5 to 36 fermions held together by a power-law potential

N identical fermions move in the three-dimensional continuum at zero total momentum, with H = Σpᵢ²/2m + Σv(rᵢⱼ) over all pairs and v(r) = r^(5/2). Units are ħ = m = 1. They have three spin states. Bound the bottom E of the spectrum when these hold 2 + 2 + 1, 9 + 7 + 1 or 20 + 12 + 4 particles.

Bounds are rounded outwards (lower ones down, upper ones up), with each boson energy in the summary rounded up. Gaps come from the printed numbers.

Pairs. At zero total momentum H is the sum over pairs of ap² + v with a = 2/N (Hall–Post), so an even pair is above that operator's lowest even level, and an odd pair above its lowest odd one. Even pairs outnumber odd ones by at most Σ(column − row) over the Young diagram whose columns are the spin populations.
Stars. H is also half the sum, over each choice of a central particle, of the others moving independently around it in ap² + v with a = 1/(N − 1) (Lévy-Leblond). They must fill its levels by Pauli's rule. Let Fₙ be the sum of the lowest n states; labels such as 1p count the levels within a partial wave. A spin state with n particles then contributes [(N − n)Fₙ + nFₙ₋₁]/2.
Upper bounds come from determinants of oscillator orbitals, the lowest being exp(−r²/2s), filled in the order x, y, z, xx, xy, xz, yy, …. With Q quanta, their internal kinetic energy is (Q + (3/2)(N − 1))/2s, and their potential energy is a sum of Talmi integrals Iₖ, the means of v in the densities r²ᵏ exp(−r²/2s). As v is convex in r², any tangent α + λr² lies below it, and that solvable problem bounds E from the same side (envelope theory).

N = 2 + 2 + 1. At a = 2/5 the even and odd levels are at least 1.948 and 3.389. The diagram gives 2, so at least 4 of the 10 pairs are odd, and E ≥ 6 × 1.948 + 4 × 3.389 ≥ 25.24. At a = 1/4 the lowest states are at or above 1.500 (1s) and 2.610 (1p ×3), so E ≥ 3 F₂ + 4 F₁ = 3 × 4.110 + 4 × 1.500 ≥ 18.33. The determinant has Q = 2 and ⟨H⟩ = 4/s + (23/4)I₀ + (7/2)I₁ + (3/4)I₂. At s = 0.269, I₀, I₁, … ≈ 0.8362, 1.533, 2.300, so ⟨H⟩ ≈ 14.87 + 11.90 and E ≤ 26.77. The tangent at r = 1.06 has α ≈ −0.2892 and λ ≈ 1.287, so E ≥ 10α + 8√(10λ) ≥ 25.80.

N = 9 + 7 + 1. At a = 2/17 the even and odd levels are at least 0.987 and 1.717. The diagram gives −48, so at least 92 of the 136 pairs are odd, and E ≥ 44 × 0.987 + 92 × 1.717 ≥ 201.3. At a = 1/16 the lowest states are at or above 0.694 (1s), 1.208 (1p ×3) and 1.744 (1d ×5), so E ≥ 4 F₉ + 4.5 F₈ + 5 F₇ + 3.5 F₆ + 8 F₁ = 4 × 13.038 + 4.5 × 11.294 + 5 × 9.550 + 3.5 × 7.806 + 8 × 0.694 ≥ 183.5. The determinant has Q = 22 and ⟨H⟩ = 23/s + (113/4)I₀ + (1199/16)I₁ − (119/16)I₂ + (545/16)I₃ + (99/16)I₄. At s = 0.151, I₀, I₁, … ≈ 0.40630, 0.74488, 1.1173, 1.5164, 1.9376, so ⟨H⟩ ≈ 152.32 + 122.63 and E ≤ 275.0. The tangent at r = 0.946 has α ≈ −0.2176 and λ ≈ 1.216, so E ≥ 136α + 46√(34λ) ≥ 266.1.

N = 20 + 12 + 4. At a = 1/18 the even and odd levels are at least 0.650 and 1.131. The diagram gives −242, so at least 436 of the 630 pairs are odd, and E ≥ 194 × 0.650 + 436 × 1.131 ≥ 619.2. At a = 1/35 the lowest states are at or above 0.449 (1s), 0.782 (1p ×3), 1.129 (1d ×5), 1.153 (2s), 1.487 (1f ×7) and 1.517 (2p ×3), so E ≥ 8 F₂₀ + 10 F₁₉ + 12 F₁₂ + 6 F₁₁ + 16 F₄ + 2 F₃ = 8 × 24.553 + 10 × 23.036 + 12 × 12.567 + 6 × 11.080 + 16 × 2.795 + 2 × 2.013 ≥ 692.8. The determinant has Q = 69 and ⟨H⟩ ≈ 60.75/s + 7644.95 s^(5/4). At s = 0.106, ⟨H⟩ ≈ 573.113 + 462.388 and E ≤ 1035.6. The tangent at r = 0.869 has α ≈ −0.17599 and λ ≈ 1.1653, so E ≥ 630α + 121.5√(72λ) ≥ 1002.0.

Summary. The first bound puts every pair in the even level. The gap is between the best lower bound and the upper one, relative to the trial state's kinetic energy.
N | no Pauli rule | parity | stars | envelope | upper bound | gap
2 + 2 + 1 | 19.48 | 25.24 | 18.33 | 25.80 | 26.77 | 6.5% (envelope)
9 + 7 + 1 | 134.2 | 201.3 | 183.5 | 266.1 | 275.0 | 5.8% (envelope)
20 + 12 + 4 | 409.5 | 619.2 | 692.8 | 1002.0 | 1035.6 | 5.9% (envelope)
Subtracting the energy of a Gaussian state of as many bosons proves that antisymmetry costs at least 25.80 − 19.51 = 6.29 for N = 5, 266.1 − 134.5 = 131.6 for N = 17 and 1002.0 − 410.4 = 591.6 for N = 36.